Two coupled potential curves

(a) A particle on the line with two internal states has H = −d²/dx² + [[V₁, C], [C, V₂]] (ħ²/2m = 1), with V₁ = x² + 4x, V₂ = 4x² − 4x + 1 and C = 5x. Enclose its lowest energy E₀.
(b) As in (a), with V₂ = 4x² − 4x + 2.
(c) As in (a), with V₂ = 4x² − 4x + 4.

Bounds are rounded outwards (lower ones down, upper ones up). Gaps and percentages come from the rounded numbers as printed.

(a) Each channel obeys −d²/dx² ≥ W′ − W² with a W of its own. So with Uᵢ = Vᵢ + Wᵢ′ − Wᵢ², H ≥ E if U₁ > E and (U₁ − E)(U₂ − E) ≥ C² everywhere.

Take W₁ = W₂ = x/2 + 1, and E = −7. Then
  U₁ − E = 3x²/4 + 3x + 13/2 = (3/4)(x + 2)² + 7/2
  U₂ − E = 15x²/4 − 5x + 15/2
  (U₁ − E)(U₂ − E) − C² = 45x⁴/16 + 15x³/2 − 10x² − 10x + 195/4 = (45/16)(x² + 4x/3 − 16/5)² + 3(x + 7/3)² + 217/60
so E₀ ≥ −7.

Take W₁ = 3x/4 + 7/4 and W₂ = x/4 + 1/4, and E = −27/4. Then
  U₁ − E = 7x²/16 + 11x/8 + 71/16 = (7/16)(x + 11/7)² + 47/14
  U₂ − E = 63x²/16 − 33x/8 + 127/16
  (U₁ − E)(U₂ − E) − C² = 441x⁴/256 + 231x³/64 − 1245x²/128 − 473x/64 + 9017/256 = (441/256)(x² + 22x/21 − 11/3)² + (65/64)(x + 187/65)² + 15211/4160
so E₀ ≥ −27/4 = −6.75.

Upper bound. Put exp(−a(x − bᵢ)²/2) in channel i, with overlap exp(−a(b₁ − b₂)²/4). For a = 1, b₁ = −12/5 and b₂ = −11/5, the channels' energies are 1/2 + 1/2 − 96/25 = −71/25 and 1/2 + 2 + 729/25 = 1583/50, and their coupling is −23e^(−1/100)/2. So E₀ ≤ 1441/100 − √((69/4)² + 529e^(−1/50)/4) < −6.258.

So −6.750 ≤ E₀ ≤ −6.258, a gap of 46% of the height above the lower adiabatic curve's minimum (1.08). Numerically (uncertified) E₀ ≈ −6.2771. On the same scale the lower bounds −7.000 and −6.750 miss it by 67% and 44%, and the upper by 1.8%.

(b) Take W₁ = W₂ = 2x/3 + 3/2, and E = −27/4. Then
  U₁ − E = 5x²/9 + 2x + 31/6 = (5/9)(x + 9/5)² + 101/30
  U₂ − E = 32x²/9 − 6x + 43/6
  (U₁ − E)(U₂ − E) − C² = 160x⁴/81 + 34x³/9 − 791x²/54 − 50x/3 + 1333/36 = (160/81)(x² + 153x/160 − 21/5)² + (199/1440)(x − 576/199)² + 2449/2388
so E₀ ≥ −27/4 = −6.75.

Take W₁ = 3x/4 + 7/4 and W₂ = x/4 + 1/4, and E = −20/3. Then
  U₁ − E = 7x²/16 + 11x/8 + 209/48 = (7/16)(x + 11/7)² + 275/84
  U₂ − E = 63x²/16 − 33x/8 + 425/48
  (U₁ − E)(U₂ − E) − C² = 441x⁴/256 + 231x³/64 − 3707x²/384 − 1111x/192 + 88825/2304 = (441/256)(x² + 22x/21 − 11/3)² + (209/192)(x + 65/19)² + 29029/10944
so E₀ ≥ −20/3 > −6.667.

For a = 1, b₁ = −5/2 and b₂ = −7/3, the channels' energies are 1/2 + 1/2 − 15/4 = −11/4 and 1/2 + 2 + 298/9 = 641/18, and their coupling is −145e^(−1/144)/12. So E₀ ≤ 1183/72 − √((1381/72)² + 21025e^(−1/72)/144) < −6.194.

So −6.667 ≤ E₀ ≤ −6.194, a gap of 44% of the height above the lower adiabatic curve's minimum (1.08). Numerically (uncertified) E₀ ≈ −6.2005. On the same scale the lower bounds −6.750 and −6.667 miss it by 51% and 43%, and the upper by 0.60%.

(c) Take W₁ = W₂ = 2x/3 + 5/3, and E = −33/5. Then
  U₁ − E = 5x²/9 + 16x/9 + 202/45 = (5/9)(x + 8/5)² + 46/15
  U₂ − E = 32x²/9 − 56x/9 + 382/45
  (U₁ − E)(U₂ − E) − C² = 160x⁴/81 + 232x³/81 − 2077x²/135 − 1040x/81 + 77164/2025 = (160/81)(x² + 29x/40 − 17/4)² + (11/30)(x − 10/11)² + 584/275
so E₀ ≥ −33/5 = −6.6.

Take W₁ = 3x/4 + 2 and W₂ = x/4 + 1/2, and E = −13/2. Then
  U₁ − E = 7x²/16 + x + 13/4 = (7/16)(x + 8/7)² + 75/28
  U₂ − E = 63x²/16 − 17x/4 + 21/2
  (U₁ − E)(U₂ − E) − C² = 441x⁴/256 + 133x³/64 − 759x²/64 − 53x/16 + 273/8 = (441/256)(x² + 38x/63 − 4)² + (20/21)(x + 21/8)² + 691x²/2016
so E₀ ≥ −13/2 = −6.5.

For a = 1, b₁ = −5/2 and b₂ = −7/3, the channels' energies are 1/2 + 1/2 − 15/4 = −11/4 and 1/2 + 2 + 316/9 = 677/18, and their coupling is −145e^(−1/144)/12. So E₀ ≤ 1255/72 − √((1453/72)² + 21025e^(−1/72)/144) < −6.048.

So −6.500 ≤ E₀ ≤ −6.048, a gap of 42% of the height above the lower adiabatic curve's minimum (1.08). Numerically (uncertified) E₀ ≈ −6.0578. On the same scale the lower bounds −6.600 and −6.500 miss it by 50% and 41%, and the upper by 0.91%.